Josephson array at offset charge 1/2 on the two-leg ladder: moment bootstrap

On the infinite two-leg ladder, each site has a phase θ and an integer charge n = −i∂/∂θ. A site has 2 leg bonds and 1 rung bond. With ν = n − 1/2 and θ_ij = θ_i − θ_j,
H = ½ Σ ν_i² − 0.1 Σ_leg cos θ_ij − 0.1 Σ_rung cos θ_ij.
Bound the ground-state energy per site, e.

Bounds and proved ranges are rounded outwards (lower ends down, upper ends up). Gaps come from the rounded bounds.

A first lower bound is an uncertainty relation. Let C + iS = 0.1 Σ_leg exp i(θ − θ_j) + 0.1 exp i(θ − θ_rung) around a site, so that C² + S² ≤ 0.09. For A = ν − i(0.8)S, A†A ≥ 0 reads ν² ≥ 0.8C − 0.64S². A site's energy is at least ½ν² − ½C ≥ 0.32C² − 0.1C − 0.0288, so e ≥ −0.037. Using instead ν² ≥ 1/4 and C ≤ 0.3 gives −0.025.

Trial states give the upper bounds 0.0816 from a mean-field product with ⟨n⟩ = 0.50 and |⟨exp iθ⟩| = 0.58; 0.0776 from a product of clusters of 4 sites; 0.0771, 0.0753, 0.0746 and 0.0745 from matrix-product states of bond dimension 2, 4, 8 and 12.

The bootstrap works with the moments of a large periodic lattice's ground state, which stays a ground state when averaged over the space group, complex conjugation, the global phase and (θ, ν) → (−θ, −ν). Let 1 be a neighbour of site 0 across a leg bond and 2 be a neighbour across a rung bond, with a prime for another such neighbour, and average over the choices. Products are Weyl-ordered. Then
e = ½⟨ν²⟩ − 0.1⟨cos(θ₀ − θ₁)⟩ − 0.05⟨cos(θ₀ − θ₂)⟩.
Minimizing this under constraints that the ground state obeys gives a lower bound. For any operators O, the matrix ⟨O†O′⟩ is positive (positivity), and ⟨[H, O]⟩ = 0 (stationarity). As no O can lower the energy, the matrix G(O, O′) = ½⟨O†[H, O′] + O′†[H, O]⟩ is positive too (stability). For example,
⟨[H, ν₀ exp i(θ₀ − θ₁)]⟩ = −0.05 − 0.05⟨cos(θ₁ − θ₁′)⟩ − 0.05⟨cos(θ₁ − θ₂)⟩ − ⟨ν₀ν₁ cos(θ₀ − θ₁)⟩ + ⟨ν₀² cos(θ₀ − θ₁)⟩ + 0.05⟨cos(2θ₀ − 2θ₁)⟩ + 0.05⟨cos(2θ₀ − θ₁ − θ₁′)⟩ + 0.05⟨cos(2θ₀ − θ₁ − θ₂)⟩ = 0
⟨[H, ν₀ exp i(θ₀ − θ₂)]⟩ = −0.05 − 0.1⟨cos(θ₁ − θ₂)⟩ − ⟨ν₀ν₂ cos(θ₀ − θ₂)⟩ + ⟨ν₀² cos(θ₀ − θ₂)⟩ + 0.05⟨cos(2θ₀ − 2θ₂)⟩ + 0.1⟨cos(2θ₀ − θ₁ − θ₂)⟩ = 0
G(ν, ν) = 0.1⟨cos(θ₀ − θ₁)⟩ + 0.05⟨cos(θ₀ − θ₂)⟩
G(exp(iθ), exp(iθ)) = 1/2
G(ν exp(iθ), ν exp(iθ)) = 1/8 + (3/2)⟨ν²⟩ + 0.1⟨cos(θ₀ − θ₁)⟩ + 0.05⟨cos(θ₀ − θ₂)⟩
G(exp(iθ), ν exp(iθ)) = 1/4 + ⟨ν²⟩

The first rung is positivity for the operators 1, ν₀, and ν_j and exp ±iθ_0j for the 3 neighbours j of site 0. Later rungs add stationarity and stability, which grow with the moments in use, and these groups of operators (not counting any that the first rung has):
phases (28 operators): exp iθ within seven steps
far (48 operators): ν and exp iθ_ij on bonds with an end within three steps
two-step (14 operators): exp iθ_ik for two-step paths ijk that contain site 0
doubles (24 operators): exp 2iθ_ij on bonds at site 0, and exp ±i(θ_ji + θ_jk) for paths ijk that contain site 0
kicks (20 operators): exp iθ_i times 1, ν_i, ν_j or exp iθ_ij on the same bonds
currents (12 operators): ν_i exp ±iθ_ij there
integers: ⟨O†N(N − 1)O′⟩ is positive for phase factors O, as N = n₀ or n₀ + n_j is a whole number
Each dual certificate is checked in interval arithmetic. Its residual is controlled by a priori bounds from ⟨ν²⟩ ≤ 0.56, which holds because e is at most the energy of n = 0.

Each row keeps the earlier constraints. Where there was a choice, the first column shows the gap that each candidate would leave, and the best was taken. Gaps to 0.0745 are relative to the best trial state's gain over the state n = 0, which is 1/8 − 0.0745 = 0.0505.
gap if added | added | moments | largest matrix | e ≥ | gap | seconds (other candidates excluded)
– | first rung | 13 | 11 | −0.0267 | 200% | 0.01
phases 200%, far 194%, two-step 185%, doubles 179%, kicks 169%, currents 170%, integers 88%, stationarity 200%, stability 200% | integers | 56 | 11 | 0.0301 | 88% | 0.02
phases 88%, far 80%, two-step 76%, doubles 67%, kicks 35%, currents 36%, stationarity 87%, stability 88% | kicks | 71 | 20 | 0.0566 | 35% | 0.04
phases 23%, far 35%, two-step 35%, doubles 35%, currents 30%, stationarity 33%, stability 33% | phases | 131 | 44 | 0.0631 | 23% | 0.06
far 23%, two-step 23%, doubles 23%, currents 16%, stationarity 21%, stability 23% | currents | 133 | 44 | 0.0662 | 16% | 0.07
far 16%, two-step 16%, doubles 16%, stationarity 16%, stability 16% | two-step | 205 | 44 | 0.0666 | 16% | 0.1
far 16%, doubles 16%, stationarity 16%, stability 16% | doubles | 285 | 61 | 0.0666 | 16% | 0.2
far 15%, stationarity 16%, stability 16% | far | 477 | 109 | 0.0667 | 15% | 0.5
stationarity 15%, stability 15% | stationarity | 477 | 109 | 0.0668 | 15% | 0.5
– | stability | 816 | 109 | 0.0668 | 15% | 1
The last rung has 111 stationarity equations. Its gap is 164% without integers, 16% without currents, 16% without kicks, 16% without phases, 16% without two-step, 16% without doubles and still 15% without any one of far, stability or stationarity.

Some optimal moments of the first and last rungs follow. They are uncertified, and quantities at an optimum use their unrounded values. Extremizing a moment on the last rung, with the energy held below the best trial state's, proves a range for it. A dash marks a first-rung moment that isn't in e.
moment | first rung | last rung | proved range
⟨ν²⟩ | 0.043 | 0.261 | 0.253 to 0.284
⟨cos(θ₀ − θ₁)⟩ | 0.32 | 0.42 | 0.28 to 0.46
⟨cos(θ₀ − θ₂)⟩ | 0.32 | 0.43 | 0.20 to 0.51
⟨ν₀ν₁⟩ | – | −0.06 | −0.15 to 0.07
⟨cos(2θ₀ − 2θ₁)⟩ | – | 0.002 | −0.04 to 0.08
At the last optimum, G(exp(iθ), ν exp(iθ))² ≤ G(exp(iθ), exp(iθ)) G(ν exp(iθ), ν exp(iθ)) reads 0.511² ≤ 0.500 × 0.579. In all, 0.0668 ≤ e ≤ 0.0745.

With integers, kicks, phases, currents and two-step added, at other Josephson couplings:
factor | e ≥ | trial state's e | ⟨ν²⟩
1/4 | 0.1114 | 0.1137 | 0.2499 to 0.2587
1/2 | 0.0972 | 0.1015 | 0.249 to 0.272
2 | −0.004 | 0.012 | 0.25 to 0.39
4 | −0.171 | −0.142 | 0.27 to 0.56